Closed-form bounds for a benzenoid C₂₈H₁₆ hydrocarbon of seven rings in the Hubbard model

The molecule is C₂₈H₁₆, with the SMILES c1ccc2cc3c(ccc4c5cccc6ccc7cccc(c34)c7c65)cc2c1. Its 28 carbons, numbered in that order, have one π orbital each, and the 34 bonds are 1–2–…–23, 24–25, 26–27–28, 1–28, 4–27, 6–23, 7–26, 10–23, 11–25, 15–25, 18–24 and 22–24. The Hamiltonian is H = −t Σ hᵢⱼ + U Σ nᵢ↑nᵢ↓, where hᵢⱼ = Σσ (c†ᵢσ cⱼσ + h.c.) hops along a bond. Here t = 1 and U = 2, so energies are in units of t.

We bracket E₀, the lowest energy of this finite lattice model with 28 π electrons, from the bond graph and its spectrum. Working figures are rounded, while bounds come from interval arithmetic.

Bounds are rounded outwards (lower ones down, upper ones up), and working figures to the nearest. Gaps and percentages come from the printed bounds, and a percentage after “at least” is rounded down.

The graph is bipartite, with the 14 atoms 1, 3, 5, 7, 9, 11, 13, 15, 17, 19, 21, 23, 24 and 27 on one sublattice and 14 on the other, so by Lieb's theorem the ground state has spin 0. Its adjacency matrix A has no zero eigenvalues, and the eigenvalues are ±x, where y = x² solves y¹⁴ − 34y¹³ + 509y¹² − … + 529 = 0. So x = 2.6257, 2.3768, 2.0669, 2.0159, 1.6882, 1.4681, 1.3712, 1.2764, 1.2366, 1 (twice), 0.7766, 0.5850 and 0.3629. Dropping the repulsion gives E₀ ≥ −2Σx ≥ −39.701.

Langer and Mattis's bound splits H − 14 by spin, into two copies of Tσ + 0.5Σsᵢ(nᵢσ − ½), where Tσ is one spin's hopping and sᵢ = 2nᵢ,−σ − 1 = ±1 is conserved. With s the diagonal matrix of those signs, each is at least −½tr√(A² + 0.25 − 0.5(As + sA)). Changing sign on one sublattice reverses only the last term, so by concavity it can be dropped:
E₀ ≥ 14 − tr√(A² + 0.25) ≈ 14 − 2(2.6729 + 2.4288 + 2.1265 + 2.0770 + 1.7607 + 1.5509 + 1.4595 + 1.3708 + 1.3339 + 2×1.1180 + 0.9236 + 0.7696 + 0.6178) = −28.6560, and the certified bound is E₀ ≥ −28.657.

Counting closed walks avoids the eigenvalues. From tr A² = 68, Jensen's inequality gives E₀ ≥ 14 − 28√(17/7 + 0.25) ≥ −31.826. The graph has 34 bonds, 52 two-bond paths, 81 three-bond paths, 12 three-armed stars and seven 6-cycles, so tr A⁴ = 2×34 + 4×52 = 276 and tr A⁶ = 2×34 + 12×52 + 6×81 + 12×12 + 12×7 = 1406. The Gauss rule with these moments of y = x² has nodes at the roots of 388y² − 2575y + 2429, 1.13867 and 5.49793, with weights 19.71481 and 8.28519. It can only overestimate √(y + 0.25), whose fourth derivative is negative, so E₀ ≥ −29.096, which recovers 86% of the 3.169 that Jensen lost.

From above, the free determinant has double occupancy 1/4 on each atom, so E₀ ≤ 14 − 2Σx ≤ −25.700.

The free determinant Φ can also be mixed with Σ(nᵢ↑ − ½)(nᵢ↓ − ½)Φ. Φ's bond orders pᵢⱼ = (sign A)ᵢⱼ run from 0.441 on 10–11 to 0.776 on 16–17. Before rounding, they have Σp⁴ = 4.6119 over all pairs and Σp³ = 7.2161 over bonds. By Wick's theorem the new state has norm² v = (28 + 2×4.6119)/16 = 2.3265, and lies (39.7006 + 2×7.2161)/(4v) = 5.8170 above Φ. This two-state mixture has about −25.7006 + 2.9085 − √(2.9085² + 4v), and gives E₀ ≤ −27.006.

With the two-state mixture, −28.657 ≤ E₀ ≤ −27.006, a gap of 6.1% of that state's binding energy from separate atoms. A matrix-product state of bond dimension 200 reaches −27.420, so at least 25% of that gap is on the upper side. Redoing the closed-form constructions at other U gives:

U | E₀ ≥ | ≤ free determinant | ≤ two-state mixture | gap to the best of these
0.25 | −38.002 | −37.950 | −37.975 | 0.071%
0.5 | −36.404 | −36.200 | −36.298 | 0.29%
1 | −33.494 | −32.700 | −33.076 | 1.3%
3 | −24.845 | −18.700 | −21.214 | 17%
4 | −21.798 | −11.700 | −15.551 | 40%